Choosing moments to bound the energy of a seven-site cluster with 14 bonds in the Hubbard model

The seven sites have one orbital each, and the 14 bonds are 1–2–…–7, 1–3, 1–4, 1–5, 1–7, 2–4, 2–5, 2–7 and 3–7. The Hamiltonian is H = −t Σ hᵢⱼ + U Σ nᵢ↑nᵢ↓, where hᵢⱼ = Σσ (c†ᵢσ cⱼσ + h.c.) hops along a bond. Here t = 1 and U = 8, so energies are in units of t.

E₀ is the lowest energy of this finite lattice model with seven electrons. Which of 11 families of constraints raise a lower bound on it most cheaply?

Bounds are rounded outwards (lower ones down, upper ones up), and in the table of candidates, shares between 1.5% and 2% are rounded down. Unless stated otherwise, gaps and percentages come from the printed numbers.

The one-electron levels are −4.229, −0.787, −0.618, 0.821, 1, 1.618 and 2.195, so seven free electrons leave an open shell, with one in the orbital at 0.821, at a total of −10.45. With the interaction, the best determinant found gives E₀ ≤ −2.384, and a Lanczos vector of spin 1/2 over 1225 determinants gives E₀ ≤ −2.869. Their difference, 0.485, serves as the correlation energy.

A ground state chosen with total Sᶻ = ½ makes the matrix ⟨A†B⟩ positive semidefinite for A, B in any list of operators, and has ⟨A†(Σnᵢ − 7)⟩ = ⟨A†(Sᶻ − ½)⟩ = 0, so the least ⟨H⟩ under these conditions is a lower bound. The first list has 1, cᵢσ, nᵢ, nᵢ↑nᵢ↓, cᵢ↑cᵢ↓, the spins Sᵢ and their adjoints. Averaging over the four permutations of the sites that preserve H leaves 133 unknown moments, and the bound is −9.962. No state has the optimal moments found. They make site 5 empty, single and double with probabilities p₀ = 0.000, p₁ = 1.000 and p₂ = 0.000, for which Cauchy–Schwarz limits √(⟨h₁₅⟩² + ⟨h₂₅⟩² + ⟨h₄₅⟩² + ⟨h₅₆⟩²) to √(8p₁)(√p₀ + √p₂) = 0.00, yet they have √(0.566² + 0.566² + 0.951² + 1.153²) = 1.70.

At site 3 the equations of motion are
  [c₃↑, H] = −c₁↑ − c₂↑ − c₄↑ − c₇↑ + 8n₃↓c₃↑,
  [n₃↓c₃↑, H] = 8n₃↓c₃↑ − (n₃↓c₁↑ − S⁻₃c₁↓ + c†₁↓c₃↑c₃↓) − (n₃↓c₂↑ − S⁻₃c₂↓ + c†₂↓c₃↑c₃↓) − (n₃↓c₄↑ − S⁻₃c₄↓ + c†₄↓c₃↑c₃↓) − (n₃↓c₇↑ − S⁻₃c₇↓ + c†₇↓c₃↑c₃↓).
They suggest some of these 11 candidates, each taken together with adjoints, spin-rotated images and i ↔ j:
- Hubbard operators: nᵢ↓cᵢ↑ on the 7 sites
- singlet pairs: cᵢ↑cⱼ↓ − cᵢ↓cⱼ↑ on the 14 bonds
- triplet pairs: cᵢ↑cⱼ↑ on the 14 bonds
- spin-dressed electrons: Sᶻᵢcⱼ↑ + S⁻ᵢcⱼ↓ on the 14 bonds
- pair-dressed holes: c†ⱼ↓cᵢ↑cᵢ↓ on the 14 bonds
- exchange operators: Sᵢ·Sⱼ on the 14 bonds
- assisted hops: Σσ (nᵢ,−σ − ½)c†ᵢσ cⱼσ on the 14 bonds
- distant spin dressings: Sᶻᵢcₖ↑ + S⁻ᵢcₖ↓ on the 7 pairs i, k two bonds apart
- distant charge dressings: nᵢcₖ↑ on the 7 pairs i, k two bonds apart
- two-site density matrices: ρ ⪰ 0 on the 14 bonds
- three-site density matrices: ρ ⪰ 0 on the 25 connected triples

Each round tries every candidate left. The table gives the share of the remaining gap that it closes, and in brackets the moments that it adds. Of those that close at least 2% and a third of the round's largest share, the best per added moment is kept. A row ends when its family is kept. We stop after six rounds. Figures for sets whose bounds aren't printed use unrounded values.

candidate | round 1 | round 2 | round 3 | round 4 | round 5 | round 6
Hubbard operators | 77% (54)
singlet pairs | 57% (65) | 1% (55) | 0% (55) | 0% (55) | 4% (21) | 1.7% (21)
triplet pairs | 4% (113) | 0% (103) | 0% (103) | <0.1% (103) | <0.1% (57) | 0% (42)
spin-dressed electrons | 0% (336) | 72% (375)
pair-dressed holes | 35% (279) | 5% (345) | 9% (536) | 11% (622)
exchange operators | 0% (94) | 0% (94) | 0.1% (76) | 1% (46) | 2% (46) | 1.5% (21)
assisted hops | 55% (393) | 18% (357) | 0.3% (327) | 1% (299) | 0.4% (244) | 0.5% (124)
distant spin dressings | 0% (149) | 9% (179) | 48% (339)
distant charge dressings | 22% (138) | 1% (168) | 2% (345) | 3% (351) | 6% (461) | 4% (385)
two-site density matrices | 41% (32) | 14% (0) | 1% (0) | 1.6% (0) | 1% (0) | 0% (0)
three-site density matrices | 71% (1359) | 48% (1305) | 24% (1070) | 11% (1000) | 14% (795)

round | added | moments | largest block | seconds for the kept set | E₀ ≥ | gap/correlation energy
1 | Hubbard operators | 187 | 11 | 0.08 | −4.527 | 342%
2 | spin-dressed electrons | 562 | 18 | 0.5 | −3.340 | 97%
3 | distant spin dressings | 901 | 25 | 0.8 | −3.114 | 51%
4 | pair-dressed holes | 1523 | 35 | 3.2 | −3.088 | 45%
5 | three-site density matrices | 2318 | 35 | 7.1 | −3.058 | 39%
6 | distant charge dressings | 2703 | 42 | 10 | −3.050 | 37%

The spin-dressed electrons work together with the Hubbard operators: they raise the bound by under 0.001 in round 1, but by 1.187 in round 2. Once the Hubbard operators are in, the gain from three-site density matrices falls from 5.068 to 0.796. Leaving one family out of the final set multiplies its gap by 7.7 (Hubbard operators), 3.4 (spin-dressed electrons), 1.67 (distant spin dressings), 1.16 (pair-dressed holes), 1.14 (three-site density matrices) and 1.04 (distant charge dressings).

Here are some uncertified moments of the optima found, beside the symmetry-averaged trial state's. Spin correlations are left out where the energy needn't fix them yet.

moment | round 1 | round 2 | round 6 | trial state
⟨n₁⟩ | 1.001 | 1.016 | 1.012 | 1.020
⟨n₃⟩ | 1.007 | 0.993 | 0.992 | 0.994
⟨n₅⟩ | 0.997 | 0.992 | 0.995 | 0.986
⟨n₆⟩ | 0.992 | 0.999 | 1.001 | 1.000
⟨n₁↑n₁↓⟩ | 0.048 | 0.055 | 0.051 | 0.046
⟨n₃↑n₃↓⟩ | 0.046 | 0.047 | 0.043 | 0.038
⟨n₅↑n₅↓⟩ | 0.051 | 0.052 | 0.051 | 0.039
⟨n₆↑n₆↓⟩ | 0.031 | 0.039 | 0.039 | 0.031
⟨h₁₂⟩ | 0.405 | 0.049 | 0.057 | 0.040
⟨h₁₃⟩ | 0.456 | 0.385 | 0.380 | 0.220
⟨h₁₅⟩ | 0.484 | 0.442 | 0.386 | 0.456
⟨h₃₄⟩ | 0.494 | 0.509 | 0.369 | 0.741
⟨h₃₇⟩ | 0.570 | 0.483 | 0.475 | 0.266
⟨S₁·S₂⟩ | – | 0.156 | 0.166 | 0.215
⟨S₁·S₃⟩ | – | −0.139 | −0.142 | −0.021
⟨S₁·S₅⟩ | – | −0.195 | −0.153 | −0.333
⟨S₃·S₄⟩ | – | −0.277 | −0.150 | −0.617

The mean occupations per one-electron orbital, each rounded on its own, are:

level | round 1 | round 2 | round 6 | trial state
−4.229 | 1.912 | 1.724 | 1.706 | 1.683
−0.787 | 1.342 | 1.390 | 1.330 | 1.266
−0.618 | 1.366 | 1.327 | 1.274 | 1.043
0.821 | 0.802 | 0.800 | 0.746 | 1.016
1.000 | 0.798 | 0.991 | 0.984 | 1.000
1.618 | 0.479 | 0.437 | 0.554 | 0.582
2.195 | 0.302 | 0.331 | 0.405 | 0.410

With the multipliers checked in interval arithmetic, the families kept give −3.050 ≤ E₀ ≤ −2.869. For other values of U, here is the bracket with the first list and Hubbard operators, and the share of it that one more family closes.

U | −8 | −2 | 1 | 2 | 4 | 16
E₀ ≤ | −29.509 | −14.477 | −8.700 | −7.277 | −5.061 | −1.587
E₀ ≥ | −30.861 | −14.767 | −8.828 | −7.695 | −6.243 | −2.822
singlet pairs | 0% | 0% | 0% | <0.1% | 0.2% | 1%
triplet pairs | 0% | 0% | 0% | 0% | 0% | 0%
spin-dressed electrons | 10% | 32% | 64% | 68% | 66% | 85%
pair-dressed holes | 18% | 24% | 22% | 14% | 8% | 4%
exchange operators | 0% | 0% | 0% | 0% | 0% | 0%
assisted hops | 3% | 1% | 0% | 2% | 9% | 31%
distant spin dressings | 5% | 9% | 28% | 19% | 12% | 6%
distant charge dressings | 11% | 15% | 18% | 8% | 2% | 0.1%
two-site density matrices | 9% | 5% | 1% | 5% | 10% | 20%
three-site density matrices | 44% | 47% | 29% | 37% | 44% | 57%